Raising a 2-RDM bound without knowing the answer: 7 electrons in 6 orbitals of Cu(NH₂)Cl₂⁻ with its N–H4 bond stretched to 2.05 Å

Cu(NH₂)Cl₂⁻, trigonal planar at the metal, with its N–H4 bond stretched from 1.02 to 2.05 Å. We keep 7 electrons in 6 localized ROHF/def2-SVP orbitals of the doublet, and freeze the other 66. Filled in the mean field: 1 = sp(N), 2 = σ(N–H4), 3 = pz(N). Half filled: 4 = dyz(Cu). Empty: 5 = s(Cu), 6 = σ*(N–H4).

H = Σ h_pq E_pq + ½ Σ (pq|rs)(E_pq E_rs − δ_qr E_ps), where E_pq = a_p†a_q + b_p†b_q, and a and b annihilate up and down electrons. Our bounds are for this finite model, defined by these rounded integrals, with h_pq = h_qp, (pq|rs) = (qp|rs) = (rs|pq) and all others zero. Repulsion integrals under 4 were replaced by their mean field. All energies are in millihartree.
h11 = −3457, h22 = −2250, h33 = −2951, h44 = −2296, h55 = −1385, h66 = −2534, h12 = −49, h15 = 311, h16 = −13, h25 = −17, h26 = −647, h34 = 63, h56 = −1
(11|11) = 716, (11|22) = 362, (11|33) = 590, (11|44) = 353, (11|55) = 294, (11|66) = 485, (22|22) = 437, (22|33) = 358, (22|44) = 203, (22|55) = 187, (22|66) = 453, (33|33) = 619, (33|44) = 299, (33|55) = 258, (33|66) = 472, (44|44) = 1030, (44|55) = 343, (44|66) = 237, (55|55) = 266, (55|66) = 217, (66|66) = 539
(12|12) = 32, (13|13) = 93, (15|15) = 35, (16|16) = 58, (23|23) = 13, (25|25) = 4, (26|26) = 172, (34|34) = 24, (35|35) = 7, (36|36) = 22, (45|45) = 5, (56|56) = 5
(11|12) = −7, (11|15) = −103, (11|16) = −11, (11|25) = 4, (11|26) = 171, (11|34) = −35, (11|56) = 13, (22|12) = 26, (22|15) = −36, (22|16) = 29, (22|25) = 11, (22|26) = −22, (22|34) = −26, (33|12) = 4, (33|15) = −80, (33|25) = 6, (33|26) = 162, (33|34) = −53, (33|56) = 13, (44|12) = −24, (44|15) = 13, (44|16) = −26, (44|25) = −16, (44|26) = 60, (44|34) = 102, (55|12) = −10, (55|15) = −6, (55|16) = −12, (55|25) = −7, (55|26) = 49, (55|34) = 14, (66|12) = 22, (66|15) = −66, (66|16) = 25, (66|25) = 11, (66|26) = 57, (66|34) = −40, (66|56) = 9
(12|16) = 42, (12|34) = −6, (12|56) = −8, (13|14) = −9, (13|23) = 7, (13|24) = −4, (13|35) = −11, (13|36) = 8, (13|45) = 6, (15|25) = −4, (15|26) = −34, (15|34) = 16, (15|56) = −5, (16|34) = −6, (16|56) = −12, (23|36) = 16, (25|34) = −4, (26|34) = −17, (26|56) = 7, (36|46) = −4

We want a good lower bound on the energy E of the lowest doublet, and will compare with a trial state only at the end. The variational 2-RDM (two-electron reduced density matrix) lower bound, or bootstrap, is a semidefinite program. Its unknowns are the one- and two-body moments (expectation values), and it minimizes ⟨H⟩ under conditions that the true state meets. The moments that it finds, the minimizer, need not be those of any state. They can be taken real, and averaged over spin rotations and the changes of orbitals' signs that leave H unchanged. For an open shell, averaging over rotations makes the program smaller but the bound weaker. We start with the sum rules ⟨N⟩ = 7, ⟨E_pq N⟩ = 7⟨E_pq⟩ and ⟨S²⟩ = ¾, and with ⟨O†O⟩ ≥ 0 for every O that removes two electrons (the P condition), adds two (Q) or moves one (G). At each step we try further conditions, going on to larger ones, up to a limit, if none gains much. We shortlist them by their results, and from that list keep the cheapest that gains at least two thirds as much as the best.

For orbital 1, say, α1 = a1†a1, β1 = b1†b1, α1′ = 1 − α1, n1 = E11, m1 = 2 − n1, q1 = n1 − 1, S1 is its spin, and z1, s1 and d1 project on zero, single and double occupation. Numbers are computed in floating point unless they are called proved. Proved bounds are rounded outwards. Unproved energies and gains can be off by 1 in their last digit, as we round them so that they add up. Working uses the printed numbers, an expectation value given without working uses the unrounded moments, and a 0 may be a small number rounded.

Step 1. P, Q and G give −11258.914. We show a few of the moments, rounded, in units of 10⁻⁴.
moment | meaning | minimizer
n6 | electrons in σ*(N–H4) | 2488
m2 | holes in σ(N–H4) | 2181
m3 | holes in pz(N) | 347
m2n6 | holes in σ(N–H4) times electrons in σ*(N–H4) | 4248
m3n6 | holes in pz(N) times electrons in σ*(N–H4) | 548
m2m3 | holes in σ(N–H4) times holes in pz(N) | 247
S3·S4 | spin correlation of pz(N) and dyz(Cu) | −206
S4·S6 | spin correlation of dyz(Cu) and σ*(N–H4) | −98
S2·S6 | spin correlation of σ(N–H4) and σ*(N–H4) | −63
E62² | a pair from σ(N–H4) to σ*(N–H4) | −5886
E51E62 | electrons from sp(N) to s(Cu) and from σ(N–H4) to σ*(N–H4) | 927
E63² | a pair from pz(N) to σ*(N–H4) | −830

Erdahl's T1 condition is ⟨O†O + OO†⟩ ≥ 0 for any sum O of products of three annihilators. The three-body terms cancel. T2 is like T1, but for products of a creator followed by two annihilators. The negative eigenvalues of the whole T1 matrix, over spin orbitals, add up to −1091 in those units, with most weight on products of the orbitals 246 (28%), 244 (15%), 366 (10%) and 266 (10%). Those of T2 add up to −4461, led by 2†24 (14%), 2†26 (10%), 4†26 (8%) and 2†36 (5%).

To find the numbered tests, we scan thousands of simple inequalities at the minimizer, and pick a few that it breaks, favouring short ones with a large estimated gain.

(1) W = 2 S1·S5 + S1·S2 vanishes unless sp(N) has an unpaired electron. If only orbital 5 has one too, W ≥ −3/2, and if only 2 has, W ≥ −¾. If both have, W is ¾ in the quartet and −¾ ± ½√3 in the doublets. So, rounding down, W ≥ −(13/8) s1.
⟨(13/8) s1 + 2 S1·S5 + S1·S2⟩ = (13/8)(41) + 2(−33) + (−10) ≈ −9.4, which is impossible.

(2) An odd number of electrons in sp(N) and σ*(N–H4) leaves a net spin. With Y = m1 + 2 q4 − n6 + 1 and T = S1 − S6, Y + 2Tz is odd, so its square is at least 1, and averaging over rotations gives 3Y² + 4T² ≥ 3.
⟨Y²⟩ = ⟨5 + 3 m1 + 4 q4 − n6 + 2 z1 − 4 s4 + 2 d6 + 4 m1q4 − 2 m1n6 − 4 q4n6⟩ = 50000 + 3(86) + 4(16) − 2488 + 2(23) − 4(9935) + 2(1041) + 4(−12) − 2(111) − 4(207) = 9124
⟨T²⟩ = ⟨¾ s1 + ¾ s6 − 2 S1·S6⟩ = ¾(41) + ¾(407) − 2(5) = 326
⟨3Y² + 4T² − 3⟩ = 3(9124) + 4(326) − 30000 = −1324, which is impossible.

(3) An orbital that is empty or doubly occupied acts as a spin ½ (Anderson's pseudospin), which adding a pair flips. W = ¼[(n4 − 1)(n6 − 1) + (E46² + E64²)] is a product of the pseudospins of dyz(Cu) and σ*(N–H4). It is ¼ or −¾ if neither is singly occupied, and otherwise 0. So W ≤ ¼(1 − s4).
⟨¼(1 − s4) − W⟩ = ⟨¼ + ¼ q4 − ¼ s4 − ¼ q4n6 − ½ E64²⟩ = 2500 + ¼(16) − ¼(9935) − ¼(207) − ½(40) = −51.5, which is impossible.

Braces limit O to some orbitals. Three sets in braces give the orbitals for each of O's three factors. Doublet or quartet limits O to that spin. We can ask that a few orbitals have a positive reduced density matrix, with only the electron numbers and spins that the other orbitals can complete. Its higher moments are new unknowns, shared with any other condition on those orbitals.
A condition's cost is its number of Lagrange multipliers: one for an equation or inequality, and r(r + 1)/2 for each spin block with r rows, which makes 2034 for P, Q and G. Its least eigenvalue is that of its matrix at the current minimizer, in the moments' units, with a row for each distinct product of operators. Its gain is the rise in the bound when we add it and solve again. A density matrix has a row for each allowed state. Higher moments are chosen to make the least eigenvalue as large as possible, even where kept conditions share them.
To search for good orbitals for a type of condition, we estimate the gains of many choices, solve with up to three of the most promising, and list the best. Other candidates may just take the orbitals of a numbered test. In all we solve with 17 conditions, and list 11.
condition | cost | least eigenvalue | gain
(1) alone | 1 | – | 0.023
(3) alone | 1 | – | 0.267
(2) alone | 1 | – | 0.169
density matrix of {4,6} | 15 | −26 | 0.310
T1 on {2,3,4} | 37 | −72 | 0.394
quartet T2 on {1,5,6} | 45 | −11 | 0.156
T2 on {1,5,6}†{4}{3,4} | 51 | −69 | 0.551
(2) for every choice of orbitals | 60 | – | 0.169
density matrix of {1,2,5} | 104 | −1.1 | 0.298
quartet T1 | 210 | −13 | 0.056
density matrices of all pairs | 225 | −26 | 0.397
We keep T1 on {2,3,4}, and the bound rises to −11258.520.

Step 2. From here on we mostly pick moments that have changed a lot, or that a test below depends on.
moment | meaning | last minimizer | minimizer
n6 | electrons in σ*(N–H4) | 2488 | 2362
z1 | sp(N) empty | 23 | 24
q4n6 | excess electrons in dyz(Cu) times electrons in σ*(N–H4) | 207 | 53
S4·S6 | spin correlation of dyz(Cu) and σ*(N–H4) | −98 | −74
E62² | a pair from σ(N–H4) to σ*(N–H4) | −5886 | −5915

The negative eigenvalues of T1 add up to −835, led by 246 (30%), 266 (9%), 445 (6%) and 366 (6%). Those of T2 add up to −3585, led by 2†24 (13%), 4†26 (8%), 2†26 (8%) and 6†25 (4%).

(4) The spin of s(Cu) can couple to sp(N) only while that holds one electron, and S1·S5 is −¾ in a singlet and ¼ in a triplet. So S1·S5 ≥ −¾ s1.
⟨¾ s1 + S1·S5⟩ = ¾(39) + (−34) = −4.75, which is impossible.

(5) This tests the amplitude for moving an electron from sp(N) to s(Cu) with the T2 operators u = b1†a1a5 and v = b6†a1a6, writing (u,v) for ⟨u†v + vu†⟩.
(u,u) = ⟨α1β1′α5 + α1′β1α5′⟩ = ⟨½ m1 − z1 + ⅔ S1·S5⟩ = ½(87) − 24 + ⅔(−34) ≈ −3.2, which is already impossible
(v,v) = ⟨α1α6β6′ + α1′α6′β6⟩ = ⟨½ n6 − d6 + ⅔ S1·S6⟩ = ½(2362) − 1044 + ⅔(4) ≈ 140
(u,v) = ⟨−a5†b6†b1a6⟩ = ⟨−⅙ E51n6 − ⅓ E61E56⟩ = −⅙(180) − ⅓(−9) = −27
For O = 7u + v, (O,O) = 49(−3.2) + 140 + 14(−27) ≈ −395, which is impossible.

(6) Let T = S3 + S4, the spin of pz(N) and dyz(Cu), and R = S − T. They must couple to spin ½, so T·S = ½(S² + T² − R²) is 0 if T² = 0, and otherwise has these ranges: T² = ¾, −¼ to ¾; T² = 2, −½ to 1. So T² − T·S ≥ 0.
⟨T·R⟩ = ⟨S1·S3 + S2·S3 + S3·S5 + S3·S6 + S1·S4 + S2·S4 + S4·S5 + S4·S6⟩ = 3 + (−3) + 1 + 25 + (−12) + 67 + 13 + (−74) = 20
With T·S = T² + T·R, ⟨T² − T·S⟩ = ⟨−T·R⟩ = −20, which is impossible.

We solve with 16 conditions, and list 10.
condition | cost | least eigenvalue | gain
(6) alone | 1 | – | 0.019
(4) alone | 1 | – | 0.023
density matrix of {1,5} | 15 | −0.95 | 0.031
(6) for every choice of orbitals | 15 | – | 0.019
density matrix of {3,4,6} | 104 | −3.5 | 0.325
(5) for every choice of orbitals | 120 | – | 0.105
quartet T1 | 210 | −9.5 | 0.037
T1 on {1,4}{4,5}{1,2,3,4} | 238 | −29 | 0.533
quartet T2 on {1,2,5,6} | 300 | −20 | 0.508
T2 on {1,2,6}†{1,6}{2,5} | 378 | −15 | 0.312
We keep T1 on {1,4}{4,5}{1,2,3,4}, and the bound rises to −11257.987.

Step 3.
moment | meaning | last minimizer | minimizer
m3 | holes in pz(N) | 261 | 180
n5 | electrons in s(Cu) | 131 | 102
S3·S4 | spin correlation of pz(N) and dyz(Cu) | −160 | −97
E51 | an electron from sp(N) to s(Cu) | 400 | 409
E62² | a pair from σ(N–H4) to σ*(N–H4) | −5915 | −5939

The negative eigenvalues of T1 add up to −750, led by 246 (38%), 266 (10%), 344 (5%) and 256 (4%). Those of T2 add up to −3188, led by 2†24 (15%), 4†26 (10%), 2†26 (7%) and 6†46 (4%).

(7) This tests the amplitude for moving a pair from sp(N) to σ*(N–H4) with the T2 operators u = b6†a1a5, v = b1†a1a5 and w = b1†a5a6.
(u,u) = ⟨α1α5β6′ + α1′α5′β6⟩ = ⟨½ n5 − ¼ m1n5 + ¼ m1n6 − ¼ n5n6 + ⅓ S1·S5 + ⅓ S1·S6 + ⅓ S5·S6⟩ = 7
(v,v) = ⟨α1β1′α5 + α1′β1α5′⟩ = ⟨½ m1 − z1 + ⅔ S1·S5⟩ = −1, which is already impossible
(w,w) = ⟨β1′α5α6 + β1α5′α6′⟩ = ⟨1 − ½ m1 − ½ n5 − ½ n6 + ¼ m1n5 + ¼ m1n6 + ¼ n5n6 + ⅓ S1·S5 + ⅓ S1·S6 + ⅓ S5·S6⟩ = 8817
(u,v) = ⟨b6†b1α1′ − b6†b1α5⟩ = ⟨½ E61m1 − ⅓ E61n5 − ⅙ E51E65⟩ = 3
(u,w) = ⟨a6†b6†b1a1⟩ = ⟨½ E61²⟩ = −312
(v,w) = ⟨a6†a1 − a6†a1β1′ − a6†a1α5⟩ = ⟨½ E61 − ½ E61m1 − ⅙ E61n5 + ⅙ E51E65⟩ = 22
For O = 20u − 14v + w, (O,O) = 400(7) + 196(−1) + 8817 − 560(3) + 40(−312) − 28(22) = −3355, which is impossible.

We solve with 15 conditions, and list 8.
condition | cost | least eigenvalue | gain
(7) alone | 1 | – | 0.050
T2 on {1,6}†{1,5}{5,6} | 126 | −7.6 | 0.094
quartet T1 | 210 | −12 | 0.081
T1 on {1,2,5,6} | 220 | −19 | 0.412
density matrices of all pairs | 225 | −23 | 0.047
quartet T2 on {1,2,5,6} | 300 | −12 | 0.368
T2 on {1,5,6} | 423 | −8.4 | 0.103
T1 on {1,2}{2,3,6}{2,3,4,5,6} | 808 | −119 | 0.490
The last addition has raised the gain of quartet T1 from 0.037 to 0.081. We keep T1 on {1,2,5,6}, and the bound rises to −11257.575.

Step 4.
moment | meaning | last minimizer | minimizer
z3 | pz(N) empty | 19 | 31
m2n5 | holes in σ(N–H4) times electrons in s(Cu) | 122 | 83
S3·S4 | spin correlation of pz(N) and dyz(Cu) | −97 | −105
S4·S6 | spin correlation of dyz(Cu) and σ*(N–H4) | −76 | −51
E63² | a pair from pz(N) to σ*(N–H4) | −768 | −955

The negative eigenvalues of T1 add up to −691, led by 246 (40%), 266 (13%), 344 (7%) and 135 (5%). Those of T2 add up to −2918, led by 2†24 (16%), 4†26 (11%), 2†26 (7%) and 3†26 (5%).

(8) The spin of dyz(Cu) can couple to pz(N) only while that holds one electron. So S3·S4 ≥ −¾ s3.
⟨¾ s3 + S3·S4⟩ = ¾(121) + (−105) = −14.25, which is impossible.

We solve with 13 conditions, and list 7.
condition | cost | least eigenvalue | gain
(8) alone | 1 | – | 0.013
(8) for every choice of orbitals | 30 | – | 0.013
density matrices of all pairs | 225 | −19 | 0.102
T1 on {2,3,6}{1,2,3,4}{1,2,3,6} | 685 | −136 | 0.417
T2 on {2,3,4,6}†{4}{1,2,3,4,6} | 802 | −236 | 0.370
density matrix of {1,2,5,6} | 846 | −0.31 | 0.819
T1 on {1,2,3,4,6} | 875 | −136 | 0.524
The last addition has raised the gain of the density matrices of all pairs from 0.047 to 0.102. We keep the density matrix of {1,2,5,6}, and the bound rises to −11256.756.

Step 5.
moment | meaning | last minimizer | minimizer
s4 | dyz(Cu) singly occupied | 9958 | 9960
q4n6 | excess electrons in dyz(Cu) times electrons in σ*(N–H4) | 49 | 67
S2·S4 | spin correlation of σ(N–H4) and dyz(Cu) | 69 | −9
S4·S6 | spin correlation of dyz(Cu) and σ*(N–H4) | −51 | 9
E61E52 | electrons from sp(N) to σ*(N–H4) and from σ(N–H4) to s(Cu) | −250 | −320

The negative eigenvalues of T1 add up to −370, led by 246 (22%), 266 (19%), 344 (11%) and 244 (7%). Those of T2 add up to −1644, led by 2†24 (12%), 2†26 (8%), 4†26 (8%) and 3†26 (7%).

(9) This tests the amplitude for moving two electrons from pz(N) and dyz(Cu) to σ*(N–H4) with the T2 operators u = b6†a4b4, v = b6†b2a6, w = a3†a4a6 and x = b3†b4a6.
(u,u) = ⟨α4β4β6′ + α4′β4′β6⟩ = ⟨½ + ½ q4 − ½ s4 − ½ q4n6⟩ = −2, which is already impossible
(v,v) = ⟨β2α6β6′ + β2′α6′β6⟩ = ⟨½ n6 − d6 − ⅔ S2·S6⟩ = 144
(w,w) = ⟨α3′α4α6 + α3α4′α6′⟩ = ⟨½ − ¼ m3 − ½ q4 − ¼ n6 + ¼ m3q4 + ¼ m3n6 + ¼ q4n6 − ⅓ S3·S4 − ⅓ S3·S6 + ⅓ S4·S6⟩ = 4487
(x,x) = ⟨β3′β4α6 + β3β4′α6′⟩ = ⟨½ − ¼ m3 − ½ q4 − ¼ n6 + ¼ m3q4 + ¼ m3n6 + ¼ q4n6 − ⅓ S3·S4 + ⅓ S3·S6 − ⅓ S4·S6⟩ = 4486
(u,v) = ⟨−a6†b2†b4a4⟩ = ⟨−½ E24E64⟩ = −7
(u,w) = ⟨a6†b6†b4a3⟩ = ⟨½ E63E64⟩ = 198
(u,x) = ⟨a6†b6†b3a4⟩ = ⟨½ E63E64⟩ = 198
(v,w) = ⟨a4†b6†b2a3⟩ = ⟨⅙ E42E63 + ⅓ E62E43⟩ = 177
(v,x) = ⟨−b4†b6†b3b2⟩ = ⟨−⅙ E42E63 + ⅙ E62E43⟩ = 126
(w,x) = ⟨a3†b4†b3a4⟩ = ⟨−⅔ S3·S4⟩ = 42
For O = 20u + 3v − w − x, (O,O) = 400(−2) + 9(144) + 4487 + 4486 + 120(−7) − 40(198) − 40(198) − 6(177) − 6(126) + 2(42) = −8945, which is impossible.

We solve with 12 conditions, and list 8.
condition | cost | least eigenvalue | gain
density matrix of {3,4,6} | 104 | −4.1 | 0.412
T2 on {3,6}†{2,4}{4,6} | 126 | −24 | 0.103
quartet T1 | 210 | −3.2 | 0.013
density matrices of all pairs | 225 | −9.2 | 0.047
T1 on {2}{1,3,4,6}{1,2,3,4,6} | 231 | −31 | 0.293
quartet T2 on {2,3,4,6} | 300 | −22 | 0.060
T2 on {1,2,3,4,6}†{3,4}{4,6} | 750 | −34 | 0.393
density matrix of {2,3,4,6} | 846 | −2.5 | 0.627
We keep the density matrix of {2,3,4,6}, and the bound rises to −11256.129.

Step 6.
moment | meaning | last minimizer | minimizer
m3 | holes in pz(N) | 132 | 52
m3n6 | holes in pz(N) times electrons in σ*(N–H4) | 190 | 73
S3·S4 | spin correlation of pz(N) and dyz(Cu) | −63 | −4
E62² | a pair from σ(N–H4) to σ*(N–H4) | −5931 | −5969
E62E15 | electrons from σ(N–H4) to σ*(N–H4) and from s(Cu) to sp(N) | −283 | −271

The negative eigenvalues of T1 add up to −78, led by 246 (13%), 135 (13%), 356 (10%) and 445 (9%). Those of T2 add up to −438, led by 6†46 (6%), 2†26 (4%), 1†14 (4%) and 6†26 (4%).

T2′ extends T2 by letting each of its two squares add its own single annihilators, on any of the same orbitals, to O. Three-positivity is ⟨O†O⟩ ≥ 0 for every O with terms of degree one and three, with the three-body moments as new unknowns.
We solve with 24 conditions, and list 12. From a long list like this one we also drop some at random, but never the best of all.
condition | cost | least eigenvalue | gain
density matrix of {3,4,6} | 104 | 0 | 0.000
quartet T1 | 210 | −2.7 | 0.034
T1 on {3,4}{4,6}{1,3,4,5} | 238 | −5.6 | 0.034
T2 on {1,2,3,5,6}†{4}{1,3,4,6} | 750 | −4.7 | 0.032
density matrix of {1,4,5,6} | 846 | −0.12 | 0.066
T1 on {1,3,4,5,6} | 875 | −5.7 | 0.037
three-positivity on {1,2,3} | 1094 | 0.08 | 0.000
T2 on {2,3,4,5,6}†{1,4}{2,3,4} | 1865 | −4.4 | 0.040
all of T1 | 2695 | −8.1 | 0.134
T2′ on {1,2,3,4}†{1,3,4}{4,5,6} | 3768 | −2.3 | 0.012
T2 on {1,2,3,4,5,6}†{2,5,6}{1,2,4,5,6} | 9486 | −11 | 0.147
T2′ on {1,2,3,4,5,6}†{2,5,6}{1,2,4,5,6} | 11076 | −16 | 0.252
The last addition has cut the gain of the density matrix of {3,4,6} from 0.412 to 0.000. We keep T2′ on {1,2,3,4,5,6}†{2,5,6}{1,2,4,5,6}, and the bound rises to −11255.877.

We stop here, as the conditions' gains have become small next to their total so far.

How much is still missing? The bound has risen by 3.037, while the sum of T2's negative eigenvalues, in units of 10⁻⁴, has gone from −4461 to −132. But that sum can't see what T2 itself misses, so a small one doesn't mean a small gap. To know, we need an upper bound.
A configuration lists the number of electrons in each orbital. The upper bound comes from a trial state, here the lowest doublet eigenvector, at −11255.492. Its main configurations, with their weights rounded down, are 222100 88.4%, 202102 10.0%, 212101 0.67%, 112111 0.17%, 202111 0.12%, 220102 0.09%. So the gap was 3.422 and is now 0.385, with 89% of it closed.

These six additions cost 13263. Leaving out each addition in turn would lose 0.000, 0.248, 0.000, 0.127, 0.481 and 0.252. So T1 on {1,2,5,6}, for one, could now be dropped. For comparison, P, Q and G would leave 1.226 with all of T1 at a cost of 2695, or 0.167 with all of T2′ at a cost of 30201.

For the member of the multiplet with Sz = S, which S₊ annihilates, instead of the average over rotations, P, Q and G alone would cost 5772 and leave an energy gap of 2.161.

For the conditions that we kept, the Lagrange multipliers write H as a constant plus terms with nonnegative expectation values (a sum-of-squares certificate, too long to print). Rounding them and the trial state, checking in exact arithmetic and rounding the result outwards proves −11255.878 ≤ E ≤ −11255.492.
Evaluating the certificate in the trial state shows where the remaining gap is, rounded so as to add up: 0.006 in P, 0.027 in Q, 0.064 in G, 0.037 in T1 on {1,4}{4,5}{1,2,3,4}, 0.022 in the density matrix of {1,2,5,6}, 0.124 in the density matrix of {2,3,4,6} and 0.105 in T2′ on {1,2,3,4,5,6}†{2,5,6}{1,2,4,5,6}. The other conditions have under 0.001 each.